Exactly solvable pieces for the SU(4) Heisenberg model on the bilayer Lieb lattice, J = (1/3, 1/2, 1)

SU(4) spins, each with four colours, sit on the infinite bilayer Lieb lattice. Its 2D cell has six sites (A1, A2, B1 to B4), and B1(0,1) is B1 shifted by (0,1) cells. Each cell's eleven bonds form three symmetry classes:
class 1, J₁ = 1/3: A1–B1, A1–B1(0,1), A1–B3, A1–B3(−1,0), A2–B2, A2–B2(0,1), A2–B4, A2–B4(−1,0) (in a layer, making separate nets)
class 2, J₂ = 1/2: A1–A2 (rungs, making dimers)
class 3, J₃ = 1: B1–B2, B3–B4 (rungs, making dimers)
H = Σ J Pᵢⱼ counts each bond once, and Pᵢⱼ swaps two sites' colours. Bound the ground-state energy per site, e.

Decimal bounds are rounded outwards (lower ones down, upper ones up). Gaps and percentages come from the printed numbers.

Let pₖ be the mean of ⟨P⟩ over class k. The classes have 4/3, 1/6 and 1/3 bonds per site, so e = (4/9)p₁ + (1/12)p₂ + (1/3)p₃. An operator inequality on a small piece, averaged over its symmetry copies, constrains p₁, p₂ and p₃ in any state. Minimizing e under such constraints gives a lower bound. A piece's sites are numbered as listed. The sum C of all swaps within a set equals Σ (column − row) over the boxes of its Young diagram, which has at most four rows, and subsets' diagrams combine by the Littlewood–Richardson rule. Diagrams are given by row lengths, in the order of the C terms.

Single bonds allow −1 ≤ p₁, p₂, p₃ ≤ 1, so e ≥ −31/36, with the optimum p = (−1, −1, −1).

Stars.
(a) On the four-arm star {A1, B1, B3, B1(0,1), B3(−1,0)}, P₁₂+P₁₃+P₁₄+P₁₅ = C(1…5) − C(2…5) has minimum −3, at [2,1³] [2,1,1] (C = −5, −2), and next −2, for example at [2,2,1] [2,2] (C = −2, 0). Its four bonds of class 1 give 4p₁ ≥ −3, which the last optimum's −4 violates.
(b) On the five-arm star {A1, A2, B1, B3, B1(0,1), B3(−1,0)}, P₁₂+P₁₃+P₁₄+P₁₅+P₁₆ = C(1…6) − C(2…6) has minimum −3, at [2,2,1,1] [2,2,1] (C = −5, −2) and [3,1³] [3,1,1] (C = −3, 0), and next −2, for example at [3,2,1] [3,2] (C = 0, 2). Its bonds 1–3, 1–4, 1–5, 1–6 (class 1) and 1–2 (class 2) give 4p₁ + p₂ ≥ −3, which the last optimum's −5 violates.
By p₃ ≥ −1, (a) and (b), e = (1/3)p₃ + (1/36)(4p₁) + (1/12)(4p₁ + p₂) ≥ −1/3 − 1/12 − 1/4 = −2/3, now at p = (−3/4, 0, −1).

Complete multipartite pieces gain nothing, as p = (−3/4, 0, −1) still satisfies the one inequality kept for these pieces: 2p₁ + p₂ + p₃ ≥ −4, from equal weights on the square {A1, B2, A2, B1} (opposite corners first).

Trial states give upper bounds.
A group of n sites, antisymmetrized in n colours, has P = −1 inside. Between groups of n and m sites with s colours in common, ⟨P⟩ = s/(nm).
Colour {A1, A2} with 1,2, {B1, B2} with 3,4 and {B3, B4} with 3,4, and repeat in every cell. Then p₁ = 0, p₂ = −1 and p₃ = −1, so e ≤ −5/12 < −0.4166.
Colour {A1, A2, B3, B4} with 1,2,3,4 and {B1, B2} with 1,2, and repeat in every cell. Then p₁ = (2 × (−1) + 6 × 1/4)/8 = −1/16, p₂ = −1 and p₃ = −1, so e ≤ −4/9 < −0.4444.
Random colours have e = 31/144, and the second state gains 95/144 on that.

Each row keeps the pieces above it, except in the last column. Gaps run from the exact fractions above to the −4/9 of the second state, relative to that gain.
pieces added | inequalities kept for these pieces (the strongest for each left side) | e ≥ | gap | e ≥ from these and single bonds
single bonds | 6 | −0.8612 | 63% | −0.8612
stars | 7 | −0.6667 | 34% | −0.6667
complete multipartite pieces | 1 | −0.6667 | 34% | −0.8612
Of the inequalities kept in all rows together, five aren't printed above, as no bound in the table needs them.

So −0.6667 ≤ e ≤ −0.4444. The second state leaves slack 0 in p₃ ≥ −1, 11/4 in (a) and 7/4 in (b). Multiplied by 1/3, 1/36 and 1/12, that is 0%, 34% and 66% of the gap of 2/9. With e ≤ −4/9, single bonds and the lettered inequalities force −0.750 ≤ p₁ ≤ −0.062; p₃ ≤ −0.333. Separable pairs have p₁ ≥ 0 and p₃ ≥ 0, so there are entangled bonds in classes 1 and 3.

Varying J₁ alone needs no new inequality. The bound is then a broken line:
J₁ | optimal p | e ≥
0 to 1/4 | (−1/2, −1, −1) | −5/12 − (2/3)J₁
1/4 to 2 | (−3/4, 0, −1) | −1/3 − J₁